Two atoms in a one-dimensional trap with a point barrier

Atoms A and B of masses 1 and 4 move on a continuous line, each in a harmonic trap with ħ = ω = 1, at whose centre sits a fixed point barrier C. Pairs repel by gδ(x − x′), with g(AB) = 5, g(AC) = 3 and g(BC) = 2. E is the lowest level of even parity.

Bounds are rounded outwards (lower ones down, upper ones up). Gaps come from the printed numbers.

In mass-scaled coordinates this is a plane oscillator, where a pair of reduced mass μ makes a δ line of strength γ = g√μ: 5√(4/5) = 4.4721 for AB, 3√1 = 3.0000 for AC and 2√4 = 4.0000 for BC. Each ordering fills a wedge of angle φ, with cos²φ = (4/5) × 1/1² = 4/5 (26.565°) for BAC, cos²φ = (4/5) × 4/4² = 1/5 (63.435°) for ABC and φ = 90° for ACB. Free levels are 1, 3, 3, 3, 5, 5, 5, 5, …, and hard cores on all three pairs give 1 + 180°/90.000° in ACB, so 1 ≤ E ≤ 3.

In the free state with (0, 0) quanta along and across AB, √π V = 4.4721 + 3.0000 + 4.0000 ≈ 11.472, so first order estimates 1 + 11.472/√π = 7.472, beyond even the hard-core value.

Weinstein weakens each line by letting it act on only n Hermite modes. With G their free resolvent, each negative eigenvalue of 1/γ + G(ε) is a level lifted above ε. Take ε = 2.31 and the mode exp(−x²/2), which leaves 1.81 for the motion across. On one line G = Γ(−0.655)/2Γ(−0.155) = 0.2737. Between lines √π G = Σⱼ C(2j, j) 4⁻ʲ cos²ʲφ/(2j + 1 − ε):
AB and AC: −1/1.31 + (2/5)/0.69 + (6/25)/2.69 + (4/25)/4.69 + (14/125)/6.69 + …, so the whole series gives G = −0.0102
AB and BC: −1/1.31 + (1/10)/0.69 + (3/200)/2.69 + (1/400)/4.69 + (7/16000)/6.69 + …, so G = −0.3454
AC and BC: −1/1.31, so G = −0.4307.
On AB, AC and BC, 1/γ + G = [[0.2236 + 0.2737, −0.0102, −0.3454], [−0.0102, 0.3333 + 0.2737, −0.4307], [−0.3454, −0.4307, 0.2500 + 0.2737]], with eigenvalues −0.016, 0.550 and 1.09. Of one free level under 2.31, none can stay, so E ≥ 2.31. At 2.36, [[0.547, 0.032, −0.323], [0.032, 0.657, −0.415], [−0.323, −0.415, 0.574]] lifts zero of one, too few.

Rayleigh–Ritz with polynomials in each wedge's polar coordinates gives upper bounds. Gaps are relative to the shift from 1, about 1.69.
n | trial functions | lower | upper | gap | time
1 | 7 | 2.31 | 2.87 | 33% | 0.15 s
2 | 19 | 2.661 | 2.698 | 2.2% | 0.18 s
4 | 61 | 2.6873 | 2.6923 | 0.30% | 0.25 s
8 | 127 | 2.6911 | 2.6923 | 0.071% | 0.44 s
16 | 271 | 2.69194 | 2.69227 | 0.020% | 0.92 s
32 | 433 | 2.692166 | 2.692266 | 0.0059% | 2.6 s
So 2.692166 ≤ E ≤ 2.692266. Eight modes give 2.440 without AB (whose trial ⟨V⟩ is 0.033), 2.320 without AC (whose trial ⟨V⟩ is 0.114) and 2.001 without BC (whose trial ⟨V⟩ is 0.151).

The same methods enclose the other low levels of this symmetry.
level | free | bounds (lower at n = 8) | all cores hard
second | 3 | [3.49904, 3.49916] | 1 + 180°/63.435° ≈ 3.838 in ABC
third | 3 | [4.58089, 4.58165] | 3 + 180°/90.000° ≈ 5.000 in ACB
fourth | 3 | [4.6182, 4.6215] | 1 + 360°/90.000° ≈ 5.000 in ACB
fifth | 5 | [5.45137, 5.45173] | 3 + 180°/63.435° ≈ 5.838 in ABC
sixth | 5 | [6.020530, 6.020535] | 1 + 360°/63.435° ≈ 6.675 in ABC

Scaling all couplings:
g(AB), g(AC), g(BC) | lower at n = 16 | upper
0.5, 0.3, 0.2 | 1.530845 | 1.530895
2.5, 1.5, 1 | 2.41280 | 2.41317
10, 6, 4 | 2.84307 | 2.84332
50, 30, 20 | 2.96742 | 2.96759